Ground state of a quantum tree with four Dirichlet ends

The wires are AB, AC, FI, FO, HO of length 2; EF, EH, AO, CO of length 3; CD, DE, DG, HJ of length 6. On each, the Hamiltonian is −d²/dx². At an end marked O, ψ = 0. At the vertices A to J, ψ is continuous and its outgoing slopes add up to zero. Bound the lowest level λ₁.

Bounds are rounded outwards (lower ones down, upper ones up), and the tabulated energies are rounded up. Gaps come from the printed bounds.

The total length is 46, and cutting AB, DG, FI or HJ would isolate a part from O, so rearrangement onto an interval with one free end gives λ₁ ≥ π²/8464 ≥ 0.00116.

The torsion function w solves −w″ = 1. Its vertex values, named after the vertices, obey Σ(own − neighbour's)/ℓ = Σℓ/2, summed over a vertex's wires, of lengths ℓ:

8A − 3B − 3C = 21
−A + B = 2
−3A + 6C − D = 33
−C + 3D − E − G = 54
−D + 5E − 2F − 2H = 36
−2E + 8F − 3I = 21
−D + G = 18
−2E + 6H − J = 33
−F + I = 2
−H + J = 18

So (A, B, C, D, E, F, G, H, I, J) = (225, 245, 285, 705, 405, 216, 885, 264, 236, 444)/10.

wire | ℓ | w, with x from the first end | maximum | ∫w | ∫w²
AB | 2 | 45/2 + 2x − x²/2 | 49/2 at B | 143/3 | 1137
AC | 2 | 45/2 + 4x − x²/2 | 57/2 at C | 155/3 | 1341
CD | 6 | 57/2 + 10x − x²/2 | 141/2 at D | 315 | 17430
DE | 6 | 141/2 − 2x − x²/2 | 141/2 at D | 351 | 20994
DG | 6 | 141/2 + 6x − x²/2 | 177/2 at G | 495 | 41010
EF | 3 | 81/2 − 24x/5 − x²/2 | 81/2 at E | 477/5 | 3123
EH | 3 | 81/2 − 16x/5 − x²/2 | 81/2 at E | 513/5 | 3559
FI | 2 | 108/5 + 2x − x²/2 | 118/5 at I | 688/15 | 1053
HJ | 6 | 132/5 + 6x − x²/2 | 222/5 at J | 1152/5 | 9020
AO | 3 | 45/2 − 6x − x²/2 | 45/2 at A | 36 | 559
CO | 3 | 57/2 − 8x − x²/2 | 57/2 at C | 45 | 878
FO | 2 | 108/5 − 49x/5 − x²/2 | 108/5 at F | 334/15 | 326
HO | 2 | 132/5 − 61x/5 − x²/2 | 132/5 at H | 406/15 | 483

For a positive function, the least value of −w″/w is a lower bound (Barta), so λ₁ ≥ 1/max w ≥ 0.01129. As a trial state, w gives λ₁ ≤ ∫w/∫w² ≈ 1865/100913, at most 0.01849.

Grounding one more vertex (ψ = 0 there) gives a lowest level of at most λ₂. The new torsion function peaks at 81.19 for A, 84.73 for B, 2082/29 for C, 36.11 for D, 2424/37 for E, 327/4 for F, 40.18 for G, 321/4 for H, 85.29 for I and 85.67 for J. With D grounded it has A = 87/7, B = 101/7, C = 82/7, E = 336/17, F = 1131/85, G = 18, H = 1539/85, I = 1301/85, J = 3069/85 and peaks at J, so Barta gives λ₂ ≥ 0.0276.

The energy of w is 1865/100913 ≈ 0.01848, and its variance is 46/100913 − 0.01848² ≈ 0.0001143. Temple's bound is 0.01848 − 0.0001143/(0.0276 − 0.01848), so λ₁ ≥ 0.00594, no better than Barta's 0.01129. Each further step solves −v″ = w and replaces w by v. The table gives its energy and variance, and Temple's bound both with λ₂ ≥ 0.0276 and with λ₂ ≥ 0.0408, which an exact count of levels proves.

step | upper | variance | lower, with 0.0276 | with 0.0408 | smaller gap/upper | time so far
1 | 0.018481 | 0.0001143 | 0.00594 | 0.01335 | 28% | <1 ms
2 | 0.017064 | 5.37×10⁻⁶ | 0.01655 | 0.01683 | 1.4% | 2 ms
3 | 0.016920 | 6.6×10⁻⁷ | 0.016858 | 0.016892 | 0.17% | 4 ms
4 | 0.01689878 | 1.023×10⁻⁷ | 0.0168892 | 0.0168944 | 0.026% | 7 ms